Freezing one spin at a time: a lower bound for a C₁₂H₁₂ non-Kekulé diradical with one pentagon in the Hubbard model

The molecule is C₁₂H₁₂, with the SMILES [CH2]C=C1C=CC(C=C)=C1C([CH2])=C. Its 12 carbons, numbered in that order, have one π orbital each, and the 12 bonds are 1–2–…–8, 9–10–11, 3–9, 6–9 and 10–12. The Hamiltonian is H = −t Σ hᵢⱼ + U Σ nᵢ↑nᵢ↓, where hᵢⱼ = Σσ (c†ᵢσ cⱼσ + h.c.) hops along a bond. Here t = 1 and U = 4, so energies are in units of t.

We bound E₀, the lowest energy of this finite lattice model with 12 π electrons, from below using only 12×12 matrices.

Bounds are rounded outwards (lower ones down, upper ones up), unless marked “about”. Gaps and percentages come from the printed numbers.

The Hückel levels are −2.384, −1.578, −1.532, −1, −0.452, −0.347, 0, 0.722, 1, 1.463, 1.879 and 2.228, so 12 free electrons close a shell below a gap of 0.347. Minimizing the one-body part and the interaction separately gives about −14.59. From above, the best determinant found, with Sᶻ = 1, gives −5.223 and a Lanczos vector of spin 0 over 853,776 determinants gives E₀ ≤ −6.509, a correlation energy of 1.286.

Every multiplet has a state with six electrons of each spin. Write H = H↑ + H↓, where H↑ has the up spins' one-body terms and half of the interaction. The down electrons don't move in H↑ (a Falicov–Kimball model), so its minimum is found by freezing them on six atoms, raising those by 2, and filling the lowest six levels. H↓ has the same minimum. There are 924 patterns, in 352 symmetry classes, and all were bounded in interval arithmetic in 0.02 s. These are the lowest eight and the highest two. A bond is cut if just one of its ends holds a frozen electron.

frozen on | equivalent patterns | bonds cut | moving electrons there | energy ≥
{2, 4, 7, 9, 11, 12} | 2 | 11 | 1.04 | −3.7906
{1, 3, 4, 6, 8, 10} | 2 | 11 | 0.99 | −3.7172
{1, 3, 5, 7, 11, 12} | 2 | 10 | 1.08 | −3.6748
{1, 4, 7, 9, 11, 12} | 2 | 10 | 1.08 | −3.6465
{1, 5, 7, 9, 11, 12} | 2 | 10 | 1.09 | −3.6209
{1, 3, 6, 8, 11, 12} | 1 | 10 | 1.06 | −3.6172
{1, 3, 5, 7, 10, 11} | 4 | 10 | 1.05 | −3.6128
{2, 3, 5, 7, 11, 12} | 2 | 9 | 1.16 | −3.5959
{1, 2, 3, 4, 5, 11} | 4 | 3 | not unique | −2.4441
{1, 2, 3, 4, 5, 9} | 2 | 3 | not unique | −2.4224

With {2, 4, 7, 9, 11, 12} frozen, the filled levels are −1.727, −1, −0.838, −0.414, −0.180 and 0.370, and the next is 2.000. No pattern cuts more than its 11 bonds. Before rounding, the filled levels add up to the table's first energy, so E₀ ≥ 2×(−3.7906) = −7.5812. That closes 87% of the distance from −14.59 to the upper bound and leaves 83% of the correlation energy.

Nothing yet makes the frozen and the moving electrons share one density, as the two spins do at Sᶻ = 0 in any multiplet. Adding Σ wᵢ(nᵢ↑ − nᵢ↓) to H↑ and subtracting it from H↓ leaves H unchanged, and keeps the halves mirror images. A moving electron now pays wᵢ and a frozen one −wᵢ. The table gives mean densities per spin and atom for the pattern above, each rounded on its own, and tuned values of w, with w₁ = 0.

equivalent atoms | frozen | moving | trial state | w
1, 8 | 0 | 0.88 | 0.50 | 0
2, 7 | 1 | 0.20 | 0.50 | −0.08
3, 6 | 0 | 0.79 | 0.49 | 0.03
4, 5 | 1/2 | 0.54 | 0.50 | 0.14
9 | 1 | 0.23 | 0.51 | 0.17
10 | 0 | 0.76 | 0.50 | 0.11
11, 12 | 1 | 0.09 | 0.50 | 0.05

lowest patterns now | bonds cut | filled levels' sum ≥ | Σw over the pattern | energy ≥
{1, 3, 4, 6, 8, 10} | 11 | −3.4493 | 0.31 | −3.7593
{2, 4, 7, 9, 11, 12} | 11 | −3.4937 | 0.25 | −3.7437
{1, 4, 5, 7, 9, 10} | 9 | −3.2578 | 0.48 | −3.7378
{1, 3, 5, 8, 9, 10} | 9 | −3.2876 | 0.45 | −3.7376
{1, 3, 5, 7, 9, 10} | 10 | −3.3642 | 0.37 | −3.7342
{2, 4, 5, 7, 9, 10} | 10 | −3.3332 | 0.4 | −3.7332

So E₀ ≥ 2×(−3.7593) = −7.5186, and the gap shrinks by 6%, to 79% of the correlation energy. For other U and electron numbers N the same steps give:

U | N | a lowest pattern at w = 0 | bonds cut | E₀ ≥ | with tuned w | E₀ ≤ (determinant)
−4 | 12 | {1, 3, 4, 6, 8, 10} | 11 | −31.582 | −31.504 | −29.228
0.5 | 12 | {2, 7, 9, 10, 11, 12} | 6 | −13.332 | −13.095 | −13.016
2 | 12 | {2, 4, 7, 9, 11, 12} | 11 | −10.255 | −10.084 | −8.770
8 | 12 | {2, 4, 7, 9, 11, 12} | 11 | −4.772 | −4.760 | −2.717
16 | 12 | {2, 4, 7, 9, 11, 12} | 11 | −2.634 | −2.634 | −1.371
4 | 10 | {1, 5, 9, 11, 12} | 8 | −9.967 | −9.311 | −7.030
4 | 14 | {2, 3, 4, 6, 7, 9, 10} | 6 | −2.217 | −1.440 | 0.760